Barta and Temple with polynomials for a linear-plus-quadratic potential in a box

(a) A particle in the interval 0 < x < 1, with ψ = 0 on the boundary, has H = −d²/dx² + V with V = 2x + 20x² (ħ²/2m = 1). E₀ is its lowest energy. Enclose E₀.
(b) As in (a), with V = 8x + 20x².

Bounds are rounded outwards (lower ones down, upper ones up), the second level without V is rounded down, and energy variances are rounded up. Gaps and percentages come from the rounded numbers as printed.

(a) Writing ψ = xf(x) makes f a radial function in 3 dimensions, with ∇²f = f″ + 2f′/x and weight x².

If f > 0 inside, Barta's inequality gives E₀ ≥ inf U, where U = Hf/f.

For f = (1 − x)(1 − x/2) = 1 − 3x/2 + x²/2, Hf = 3/x − 3 + 2x + 17x² − 29x³ + 10x⁴, and
  x(2 − x)(U − 331/25) = 6 − 662x/25 + 431x²/25 + 38x³ − 20x⁴ = (x − 2/5)²[x(22 − 20x) + 75/2] + 27x²/50 ≥ 0
so E₀ ≥ 331/25 = 13.24.

Without V the second level of this sector is 4π² > 39. As
  V = 2x + 20x² ≥ 0
H's second level is E₁ ≥ 39 = ρ. If E₁ ≥ ρ, then (H − E₀)(H − ρ) ≥ 0, so a state of mean energy η < ρ and variance σ² gives Temple's bounds η − σ²/(ρ − η) ≤ E₀ ≤ η.

For f = 1 − x/2 − 3x²/2 + x³, (H − 16)f = 1/x − 7 − 2x + 43x² − 29x³ − 28x⁴ + 20x⁵. Averaging over the normalized measure, ⟨xⁿ⟩ = 3/(n + 3). Then
  ‖f‖² = ⟨1 − x − 11x²/4 + 7x³/2 + 5x⁴/4 − 3x⁵ + x⁶⟩ = 1 − 3/4 − 33/20 + 7/4 + 15/28 − 9/8 + 1/3 = 79/840
  (f, (H − 16)f) = ⟨1/x − 15/2 + 111x²/2 − 109x³/2 − 80x⁴ + 241x⁵/2 + 3x⁶ − 58x⁷ + 20x⁸⟩ = 3/2 − 15/2 + 333/10 − 109/4 − 240/7 + 723/16 + 1 − 87/5 + 60/11 = 39/6160
  ‖(H − 16)f‖² = ⟨1/x² − 14/x + 45 + 114x − 656x² + 178x³ + 2397x⁴ − 2662x⁵ − 1647x⁶ + 3344x⁷ − 376x⁸ − 1120x⁹ + 400x¹⁰⟩ = 3 − 21 + 45 + 171/2 − 1968/5 + 89 + 7191/7 − 3993/4 − 549 + 5016/5 − 1128/11 − 280 + 1200/13 = 17977/20020
so η = 16 + (39/6160)/(79/840) = 27925/1738 and σ² = (17977/20020)/(79/840) − (117/1738)² < 9.55. Thus E₀ ≥ 27925/1738 − 9.55/(39 − 27925/1738) > 15.65.

So 15.65 ≤ E₀ ≤ 16.07, a gap of 4.1% of the kinetic energy (10.3). Numerically (uncertified) E₀ ≈ 16.014. On the same scale the lower bounds 13.24 and 15.65 miss it by 27% and 3.5%, and the upper by 0.54%.

(b) For f = (1 − x)(1 − x/2) = 1 − 3x/2 + x²/2, Hf = 3/x − 3 + 8x + 8x² − 26x³ + 10x⁴, and
  x(2 − x)(U − 125/8) = 6 − 125x/4 + 253x²/8 + 32x³ − 20x⁴ = (x − 3/8)²[(1 − x)(3 + 20x) + 329/48] + (112/3)(x − 45/128)² ≥ 0
so E₀ ≥ 125/8 > 15.62.

As
  V = 8x + 20x² ≥ 0
H's second level is E₁ ≥ 39 = ρ.

For f = 1 − x/2 − 3x²/2 + x³, (H − 19)f = 1/x − 10 + 11x/2 + 89x²/2 − 41x³ − 22x⁴ + 20x⁵. Averaging over the normalized measure, ⟨xⁿ⟩ = 3/(n + 3). Then
  ‖f‖² = ⟨1 − x − 11x²/4 + 7x³/2 + 5x⁴/4 − 3x⁵ + x⁶⟩ = 1 − 3/4 − 33/20 + 7/4 + 15/28 − 9/8 + 1/3 = 79/840
  (f, (H − 19)f) = ⟨1/x − 21/2 + 9x + 231x²/4 − 163x³/2 − 251x⁴/4 + 137x⁵ − 18x⁶ − 52x⁷ + 20x⁸⟩ = 3/2 − 21/2 + 27/4 + 693/20 − 163/4 − 753/28 + 411/8 − 6 − 78/5 + 60/11 = −41/3080
  ‖(H − 19)f‖² = ⟨1/x² − 20/x + 111 − 21x − 3767x²/4 + 2531x³/2 + 8037x⁴/4 − 4291x⁵ − 57x⁶ + 3584x⁷ − 1156x⁸ − 880x⁹ + 400x¹⁰⟩ = 3 − 30 + 111 − 63/4 − 11301/20 + 2531/4 + 24111/28 − 12873/8 − 19 + 5376/5 − 3468/11 − 220 + 1200/13 = 46731/40040
so η = 19 + (−41/3080)/(79/840) = 16388/869 and σ² = (46731/40040)/(79/840) − (123/869)² < 12.4. Thus E₀ ≥ 16388/869 − 12.4/(39 − 16388/869) > 18.24.

So 18.24 ≤ E₀ ≤ 18.86, a gap of 5.8% of the kinetic energy (10.6). Numerically (uncertified) E₀ ≈ 18.707. On the same scale the lower bounds 15.62 and 18.24 miss it by 29% and 4.4%, and the upper by 1.4%.